Two coupled potential curves

(a) A particle on the line with two internal states has H = −d²/dx² + [[V₁, C], [C, V₂]] (ħ²/2m = 1), with V₁ = 4x², V₂ = x² − 6x + 1 and C = 3. Enclose its lowest energy E₀.
(b) As in (a), with C = 5.

Bounds are rounded outwards (lower ones down, upper ones up). Gaps and percentages come from the rounded numbers as printed.

(a) Each channel obeys −d²/dx² ≥ W′ − W² with a W of its own. So with Uᵢ = Vᵢ + Wᵢ′ − Wᵢ², H ≥ E if U₁ > E and (U₁ − E)(U₂ − E) ≥ C² everywhere.

The uncoupled oscillators' W₁ = 2x and W₂ = x − 3 give the constants 2 and −7, so E₀ ≥ −5/2 − √((9/2)² + 9) = −5/2 − 3√13/2 > −7.9084.

Take W₁ = W₂ = 3x/4 − 9/4, and E = −15/2. Then
  U₁ − E = 55x²/16 + 27x/8 + 51/16 = (55/16)(x + 27/55)² + 519/220
  U₂ − E = 7x²/16 − 21x/8 + 67/16
  (U₁ − E)(U₂ − E) − C² = 385x⁴/256 − 483x³/64 + 887x²/128 + 369x/64 + 1113/256 = (385/256)(x² − 138x/55 − 1)² + (1653/3520)(x − 55/29)² + 2143/1856
so E₀ ≥ −15/2 = −7.5.

Upper bound. Put exp(−a(x − bᵢ)²/2) in channel i, with overlap exp(−a(b₁ − b₂)²/4). For a = 1, b₁ = 5/2 and b₂ = 3, the channels' energies are 1/2 + 2 + 25 = 55/2 and 1/2 + 1/2 − 8 = −7, and their coupling is 3e^(−1/16). So E₀ ≤ 41/4 − √((69/4)² + 9e^(−1/8)) < −7.2287.

So −7.5000 ≤ E₀ ≤ −7.2287, a gap of 28% of the height above the lower adiabatic curve's minimum (0.971). Numerically (uncertified) E₀ ≈ −7.23548. On the same scale the lower bounds −7.9084 and −7.5000 miss it by 69% and 27%, and the upper by 0.70%.

(b) The uncoupled oscillators' W₁ = 2x and W₂ = x − 3 give the constants 2 and −7, so E₀ ≥ −5/2 − √((9/2)² + 25) = −5/2 − √181/2 > −9.227.

Take W₁ = W₂ = 3x/4 − 31/16, and E = −8. Then
  U₁ − E = 55x²/16 + 93x/32 + 1279/256 = (55/16)(x + 93/220)² + 241/55
  U₂ − E = 7x²/16 − 99x/32 + 1535/256
  (U₁ − E)(U₂ − E) − C² = 385x⁴/256 − 2397x³/256 + 28275x²/2048 + 8067x/4096 + 324865/65536 = (x − 13/4)²[(385/256)(x + 211/1540)² + 31699/98560] + (1/4)(x − 7/32)² + 5119/4096
so E₀ ≥ −8.

Take W₁ = 2x/5 − 1/2 and W₂ = 13x/15 − 73/30, and E = −31/4. Then
  U₁ − E = 96x²/25 + 2x/5 + 79/10 = (96/25)(x + 5/96)² + 3787/480
  U₂ − E = 56x²/225 − 401x/225 + 1663/450
  (U₁ − E)(U₂ − E) − C² = 1792x⁴/1875 − 37936x³/5625 + 28958x²/1875 − 9451x/750 + 18877/4500 = (x − 3)²[(1792/1875)(x − 355/672)² + 1633/94500] + (1/2)(x − 1357/750)² + 767/375000
so E₀ ≥ −31/4 = −7.75.

For a = 7/8, b₁ = 2 and b₂ = 11/4, the channels' energies are 7/16 + 16/7 + 16 = 2097/112 and 7/16 + 4/7 − 127/16 = −97/14, and their coupling is 5e^(−63/512). So E₀ ≤ 1321/224 − √((2873/224)² + 25e^(−63/256)) < −7.669.

So −7.750 ≤ E₀ ≤ −7.669, a gap of 8.9% of the height above the lower adiabatic curve's minimum (0.912). Numerically (uncertified) E₀ ≈ −7.6742. On the same scale the lower bounds −9.227, −8.000 and −7.750 miss it by 170%, 36% and 8.3%, and the upper by 0.57%.